12 repelling beads joined by 11 springs into a star with arms of 1, 1, 2, 2, 2 and 3 springs

Classical beads a to l move in three dimensions. Each of the springs ab, bc, cd, ce, cf, ch, cj, fg, hi, jk, kl has the energy r²/2, and each of the 66 pairs of beads adds 1/r³, r being their distance. Springs can cross. Enclose the lowest energy E₀.

Bounds are rounded outwards (lower ones down, upper ones up), the best c down, and energies in other dimensions up. Unless stated otherwise, gaps come from the printed bounds.

For any w > 0, 1/r³ ≥ m(w) − wr²/2 with m = (5/2)(w/3)^(3/5), and equality at w = 3/r⁵. Giving each pair a weight w leaves Σ m(w) plus a quadratic form in the positions, with the matrix Ω = L − L(w), where L is the springs' graph Laplacian and L(w) that of the weights. So Ω ⪰ 0 proves E₀ ≥ Σ m(w).

Equal weights. The degrees are 1, 2, 6, 1, 1, 2, 1, 2, 1, 2, 2, 1, and det(λ − L) = λ(λ − 1)(λ² − 3λ + 1)²(λ⁶ − 15λ⁵ + 78λ⁴ − 182λ³ + 197λ² − 89λ + 12). Its lowest nonzero root, 0.2277, must cover the eigenvalue 12w of L(w), so w = 0.01897 (rounded down) and E₀ ≥ 7.90.

Paths. There are 11, 20, 21, 11, 3 pairs at graph distances D = 1, 2, 3, 4, 5. Try w = c/D⁵. By Cauchy–Schwarz a pair's r² is at most D times the sum of r² along a shortest path, so it loads each spring there by c/D⁴, shared equally among such paths. The loads, divided by c, are
cj: 1 + 6/16 + 9/81 + 8/256 + 3/625 = 1.5222
bc cf ch: 1 + 6/16 + 8/81 + 4/256 + 1/625 = 1.491
cd ce: 1 + 5/16 + 4/81 + 1/256 = 1.3658
jk: 1 + 2/16 + 6/81 + 8/256 + 3/625 = 1.2351
ab fg hi: 1 + 1/16 + 5/81 + 3/256 + 1/625 = 1.1375
kl: 1 + 1/16 + 1/81 + 5/256 + 3/625 = 1.0992
Loads up to 1 keep Ω ⪰ 0, so c ≈ 0.657. The unrounded c gives m ≈ 1.0051, 0.1256, 0.0372, 0.0157, 0.0080 and E₀ ≥ 14.54. Testing Ω directly allows c = 0.7699, for 15.99.

Free weights. E is convex in the Gram matrix of the beads, so its minimum in 11 dimensions is easy to find, and its unrounded distances give the best w, here rounded down.
pairs | D | r | w | m | r in 3D
ab fg hi | 1 | 1.286 | 0.851 | 1.1739 | 1.29
bc cf ch | 1 | 1.434 | 0.495 | 0.8481 | 1.45–1.46
cd ce | 1 | 1.390 | 0.578 | 0.9307 | 1.40
cj | 1 | 1.444 | 0.477 | 0.8294 | 1.47
jk | 1 | 1.312 | 0.77 | 1.1055 | 1.32
kl | 1 | 1.271 | 0.904 | 1.2172 | 1.27
ac cg ci | 2 | 2.720 | 0.0201 | 0.1240 | 2.74–2.75
bd be df dh ef eh | 2 | 2.168 | 0.0625 | 0.2450 | 2.02
bf bh fh | 2 | 2.240 | 0.0531 | 0.2222 | 2.05–2.91
bj fj hj | 2 | 2.264 | 0.0504 | 0.2153 | 2.08–2.92
ck | 2 | 2.756 | 0.0188 | 0.1192 | 2.78
de | 2 | 2.123 | 0.0695 | 0.2611 | 2.80
dj ej | 2 | 2.180 | 0.0609 | 0.2412 | 2.03
jl | 2 | 2.583 | 0.026 | 0.1448 | 2.59
ad ae dg di eg ei | 3 | 3.258 | 0.00817 | 0.0723 | 3.08
af ah bg bi fi gh | 3 | 3.347 | 0.00714 | 0.0667 | 3.08–4.20
aj gj ij | 3 | 3.380 | 0.00679 | 0.0647 | 3.13–4.21
bk fk hk | 3 | 3.402 | 0.00657 | 0.0634 | 3.15–4.24
cl | 3 | 4.027 | 0.00283 | 0.0383 | 4.05
dk ek | 3 | 3.295 | 0.00772 | 0.0699 | 3.12
ag ai gi | 4 | 4.260 | 0.00213 | 0.0323 | 3.85–5.49
ak gk ik | 4 | 4.334 | 0.00196 | 0.0307 | 3.94–5.53
bl fl hl | 4 | 4.595 | 0.00146 | 0.0257 | 4.32–5.51
dl el | 4 | 4.476 | 0.00166 | 0.0278 | 4.29
al gl il | 5 | 5.405 | 0.00065 | 0.0158 | 4.94–6.80
Ω has the diagonal 0.085, 0.35, 2.8, 0.07, 0.07, 0.35, 0.085, 0.35, 0.085, 0.434, 0.266, 0.058, and exact elimination finds only the positive pivots 0.08, 0.09, 0.282, 0.001, 0.001, 0.209, 0.0005, 0.172, 0.0005, 0.05, 0.004. So E₀ ≥ 17.00. Weights of 14 digits (0.02 s) give 17.01, and with the best of 150 descents in 3D,
17.01 ≤ E₀ ≤ 17.29.

Relative to the upper bound, the gap is 54% with equal weights, 16% with paths, 7.5% with the best c and 1.6% with free weights. The relaxed optimum spans 5 dimensions (numerically), with Σx² = 26.5, 11.6, 11.6, 3.89, 2.25 along its principal axes. The trial has Σx² = 34.7, 19.3, 3.91. Of the gap, from unrounded values, 0.1% is the quadratic form Ω, and the tangents lose 99.9%, led by the rows of de (20.9%), bf (20.2%) and bj (18.6%). The best energies found in 1D (40.88) and in 2D (18.44) obey the same bound.